Is there a gap in a chain that penalizes one entangled pair state?

Each site of an infinite chain has the states |0⟩, |1⟩, |2⟩, and H = Σhᵢ, where hᵢ acts on 2 consecutive sites as P₁, the projector on
P₁: 3|01⟩ + |10⟩ + 3|22⟩
Bound Δ, the infimum of the positive spectrum over all finite defects and domain walls between zero-energy states.

All bounds are rounded outwards (lower ones down, upper ones up). The percentage width comes from the printed bounds.

The moves conserve the count 2N(1) + N(2). Up to period 3, the repeating patterns on which no term acts are 0, 1, 02, 12, 002 and 112.

Upper bounds. H maps a finite defect in such patterns only to other shapes and positions of it, and any positive level among these is at least Δ (z is the Bloch phase per step, tried at ±1). A search of hundreds of defects for low levels gave these examples:
- …000 1 000… and …000 22 000… form a closed class, which travels in steps of 1. On it 19H = [[10+3z+3z⁻¹,9+3z⁻¹], [9+3z,9]]. At z = −1 there is 1 zero mode, and the next level is 13/19.
- …0202 2 2020…, …2020 1 0202…, …2020 01 2020… and …0202 10 0202… form a closed class, which travels in steps of 2. On it 19H = [[18,3+9z⁻¹,9,3], [3+9z,10,3,3z], [9,3,9,0], [3,3z⁻¹,0,1]]. At z = 1 there are 2 zero modes, and the next level is 7/19.
- …0202 21 0202… reaches more than 1000 shapes. Keeping 3, 10, 40, 200, 1000 of them, always adding the narrowest neighbour (widths up to 3, 4, 7, 27, 127), and minimizing ⟨H²⟩/⟨H⟩, which ignores zero modes, gives Δ ≤ 1.00, 0.454, 0.353, 0.346, 0.346, the last at z = 1.

On 3 sites, h₁+h₂ splits the strings on which it acts into connected classes:
001 010 022 100 220 (and 1 more with this spectrum): [[9,3,9,0,0], [3,10,3,3,9], [9,3,9,0,0], [0,3,0,1,3], [0,9,0,3,9]]/19, eigenvalues 0 (×3), 16/19, 22/19
012 102 201 210 222: [[9,3,0,0,9], [3,1,0,0,3], [0,0,9,3,9], [0,0,3,1,3], [9,3,9,3,18]]/19, eigenvalues 0 (×3), 10/19, 28/19

A short certificate, checked exactly, is M = 0.5{h₁,h₂} + 0.5{h₂,h₃} + {h₁,h₃} + 0.2h₁ + 0.4h₂ + 0.16h₃ ≥ 0, with h² = h. The anticommutators have total weight 1 at each distance up to 2, as in H², and farther terms commute and have products ≥ 0. So the translates of M add up to at most H² − 0.24H, and Δ ≥ 0.24.

Lower bounds. Let εₘ be the least nonzero level of m consecutive terms with open ends. Terms more than 1 apart commute, so their products are ≥ 0, and ‖h‖ ≤ 1. Squaring the block and adding its translates, as Knabe did, then gives Δ ≥ (mεₘ − 1)/(m − 1). Gosset and Mozgunov's weights j(m + 1 − j) on the terms give (28/27)(ε₆ − 3/28) at m = 6. More flexibly, a semidefinite program makes Σᵢⱼhᵢhⱼ/(m − |i − j|) − γΣhᵢ/m + Y⊗1 − 1⊗Y ≥ 0 on the block, where Y acts on the excited states of m − 1 terms, within each class of strings that they connect. Over all translates Y cancels and only distant products are missing, so H² ≥ γH and Δ ≥ γ.
m | largest matrix | εₘ ≥ | in the class of | Knabe | Gosset–Mozgunov | unknowns in Y | γ | seconds
2 | 5 | 10/19 | 012 | 1/19 | 1/19 | 1 | 0.0526 | 0.02
3 | 15 | 0.4334 | 0011 | 0.1501 | 0.185 | 9 | 0.265 | 0.04
4 | 29 | 0.3855 | 00112 | 0.180 | 0.220 | 72 | 0.286 | 0.1
5 | 87 | 0.3594 | 000111 | 0.199 | 0.236 | 579 | 0.288 | 0.5
6 | 181 | 0.3421 | 0001112 | 0.210 | 0.243 | 4681 | 0.289 | 28

What mattered at m = 5. Each version of that inequality is limited by a worst block state (uncertified), whose products at distance 0, 1, … add up to about the best γ, in units of its energy. With Y = 0 it has 9.9, 25.7, 28.8, 25.7, 9.9% of its energy on successive terms, whereas Y forces equal shares.
version | products by distance | γ
Y = 0 | 1.000, −0.828, 0.039, 0.0001, ≈0 | 0.211
no products beyond distance 1 | 1.000, −0.796 | 0.204
full | 1.000, −0.744, 0.033, 0.0001, ≈0 | 0.288

So 0.289 ≤ Δ ≤ 0.346, a width of 16% of the upper bound.